The vorticity at which a superconducting ring nucleates in a non-uniform field

The linearized Ginzburg–Landau operator H = (−i∇ − A)² acts on the continuum ring 1/2 < r < 1, with ψ = 0 at r = 1/2 and ∂ψ/∂r = −½ψ at r = 1. The field is B = 10 − 8r², in the hole too, plus a line of 0.25 flux quanta at the centre, so A_φ = 0.25/r + 5r − 2r³. Which angular factor e^(imφ) has the lowest level E, and what is E?

Bounds are rounded outwards (lower ones down, upper ones up). Gaps come from the printed numbers.

The enclosed flux is Φ = 0.25 + 5r² − 2r⁴ quanta, and sector m has the potential (m − Φ)²/r². Since 1.375 ≤ Φ ≤ 3.25, any m < 1 or m > 4 has a higher potential everywhere than the nearer of those two, and can't be lowest. Put r = 1/2 + ½x and call the radial function f(x). For f > 0 obeying the boundary conditions, a sector's lowest level lies within the range of Hf/f (Barta). When its numerator and denominator are expanded in x^j(1 − x)^(n − j), with n the larger degree, Hf/f is a weighted mean of the ratios of their coefficients. Numerical solutions suggest separating the sectors at 10.2.

m = 3: Hf = [−(64 + 128x + 64x²)f″ − (64 + 64x)f′ + (169 − 416x + 152x² + 232x³ − 86x⁴ − 64x⁵ + 8x⁶ + 8x⁷ + x⁸)f]/(16 + 32x + 16x²), with f′(1) = −(1/4)f(1).
  f = x(34 − 17x + 12x² − 37x³ + 41x⁴ − 22x⁵ + 5x⁶), f′ = 34 − 34x + 36x² − 148x³ + 205x⁴ − 132x⁵ + 35x⁶,
  Hf/f = (5490 + 4231x + 21180x² − 43893x³ + 31165x⁴ − 2760x⁵ − 7707x⁶ + 6638x⁷ − 5508x⁸ + 211x⁹ + 1022x¹⁰ − 205x¹¹ − 95x¹² + 18x¹³ + 5x¹⁴)/(544 + 816x + 192x² − 480x³ − 336x⁴ + 368x⁵ + 32x⁶ − 192x⁷ + 80x⁸).
The ratios are 5490/544 ≈ 10.09, 81091/8432 ≈ 9.62, 575773/60304 ≈ 9.55, 2538645/263488 ≈ 9.63, 7651778/784976 ≈ 9.75, 16570520/1685376 ≈ 9.83, 26543400/2687888 ≈ 9.88, 31977368/3233920 ≈ 9.89, 29176592/2949520 ≈ 9.89, 20113060/2029520 ≈ 9.91, 10329252/1037152 ≈ 9.96, 3830212/381696 ≈ 10.03, 964952/95616 ≈ 10.09, 146128/14592 ≈ 10.01, 9792/1024 ≈ 9.56, all below 10.2.

m = 1: Hf = [−(64 + 128x + 64x²)f″ − (64 + 64x)f′ + (9 + 96x + 280x² + 104x³ − 118x⁴ − 64x⁵ + 8x⁶ + 8x⁷ + x⁸)f]/(16 + 32x + 16x²).
  f = x(18 − 9x − 2x² + x³), f′ = 18 − 18x − 6x² + 4x³,
  Hf/f = (3234 + 5103x + 3518x² − 1855x³ − 3524x⁴ − 18x⁵ + 1060x⁶ + 82x⁷ − 134x⁸ − 17x⁹ + 6x¹⁰ + x¹¹)/(288 + 432x − 32x² − 192x³ + 16x⁵).
The ratios are 3234/288 ≈ 11.23, 40677/3600 ≈ 11.30, 232418/20128 ≈ 11.55, 793052/66480 ≈ 11.93, 1787864/144192 ≈ 12.40, 2784624/215728 ≈ 12.91, 3046400/227232 ≈ 13.41, 2334040/168528 ≈ 13.85, 1224696/86240 ≈ 14.20, 418612/28992 ≈ 14.44, 83848/5760 ≈ 14.56, 7456/512 ≈ 14.56, all above 10.2.

m = 2: Hf = [−(64 + 128x + 64x²)f″ − (64 + 64x)f′ + (25 − 160x + 216x² + 168x³ − 102x⁴ − 64x⁵ + 8x⁶ + 8x⁷ + x⁸)f]/(16 + 32x + 16x²).
  f = x(82 − 41x − 3x² − 23x³ + 39x⁴ − 23x⁵ + 5x⁶), f′ = 82 − 82x − 9x² − 92x³ + 195x⁴ − 138x⁵ + 35x⁶,
  Hf/f = (13698 + 16895x + 17221x² − 39783x³ + 10067x⁴ + 10519x⁵ − 3729x⁶ + 3650x⁷ − 5560x⁸ + 441x⁹ + 1087x¹⁰ − 215x¹¹ − 105x¹² + 17x¹³ + 5x¹⁴)/(1312 + 1968x − 48x² − 1120x³ − 160x⁴ + 512x⁵ − 32x⁶ − 208x⁷ + 80x⁸).
The ratios are 13698/1312 ≈ 10.44, 208667/20336 ≈ 10.26, 1483374/144928 ≈ 10.24, 6470751/629376 ≈ 10.28, 19252708/1860512 ≈ 10.35, 41215065/3960496 ≈ 10.41, 65383116/6261568 ≈ 10.44, 78074540/7471024 ≈ 10.45, 70572616/6762368 ≈ 10.44, 48123732/4622496 ≈ 10.41, 24413704/2349664 ≈ 10.39, 8950372/861392 ≈ 10.39, 2243568/215296 ≈ 10.42, 343860/32832 ≈ 10.47, 24208/2304 ≈ 10.51, all above 10.2.

m = 4: Hf = [−(64 + 128x + 64x²)f″ − (64 + 64x)f′ + (441 − 672x + 88x² + 296x³ − 70x⁴ − 64x⁵ + 8x⁶ + 8x⁷ + x⁸)f]/(16 + 32x + 16x²).
  f = x(26 − 13x − x²), f′ = 26 − 26x − 3x²,
  Hf/f = (15178 − 18917x + 11159x² + 7224x³ − 5756x⁴ − 1050x⁵ + 1110x⁶ + 168x⁷ − 86x⁸ − 21x⁹ − x¹⁰)/(416 + 624x − 16x² − 240x³ − 16x⁴).
The ratios are 15178/416 ≈ 36.49, 132863/4784 ≈ 27.77, 523916/24320 ≈ 21.54, 1236844/72016 ≈ 17.17, 1955616/137632 ≈ 14.21, 2182336/177424 ≈ 12.30, 1747328/156224 ≈ 11.18, 989064/92720 ≈ 10.67, 376392/35456 ≈ 10.62, 86332/7872 ≈ 10.97, 9008/768 ≈ 11.73, all above 10.2.

So the ground state has m = 3. Polynomials fitted to flatten Hf/f about the numerical energies, checked exactly, for it and for m = 2, which lies about 0.530 higher:
degree | E ≥ | E ≤ | m = 2 level ≥ | ≤ | E's gap/splitting | seconds
3 | 9 | 20 | 8.4 | 12.8 | 21 | 0.01
4 | 7.3 | 15.8 | 9.6 | 12.2 | 16 | 0.02
6 | 9.54 | 10.30 | 10.25 | 10.62 | 1.4 | 0.02
8 | 9.875 | 9.919 | 10.420 | 10.433 | 0.083 | 0.03
11 | 9.89619 | 9.89681 | 10.42626 | 10.42644 | 0.0012 | 0.05
15 | 9.8964960 | 9.8964975 | 10.42634787 | 10.42634818 | 2.8e-6 | 0.07

The candidate sectors' lowest levels are about 13.850 (m = 1), 10.426 (m = 2), 9.896 (m = 3) and 12.191 (m = 4).

The lowest sector as B is scaled, with the flux line fixed:
factor | m | lower | upper
0.3 | 1 | 9.5297 | 9.5298
0.55 | 2 | 9.8270 | 9.8271
0.85 | 2 | 9.8316 | 9.8317
1 | 3 | 9.8964 | 9.8965
1.1 | 3 | 9.8136 | 9.8137
So E is lower at factor 1.1 than at 1, although the field is stronger.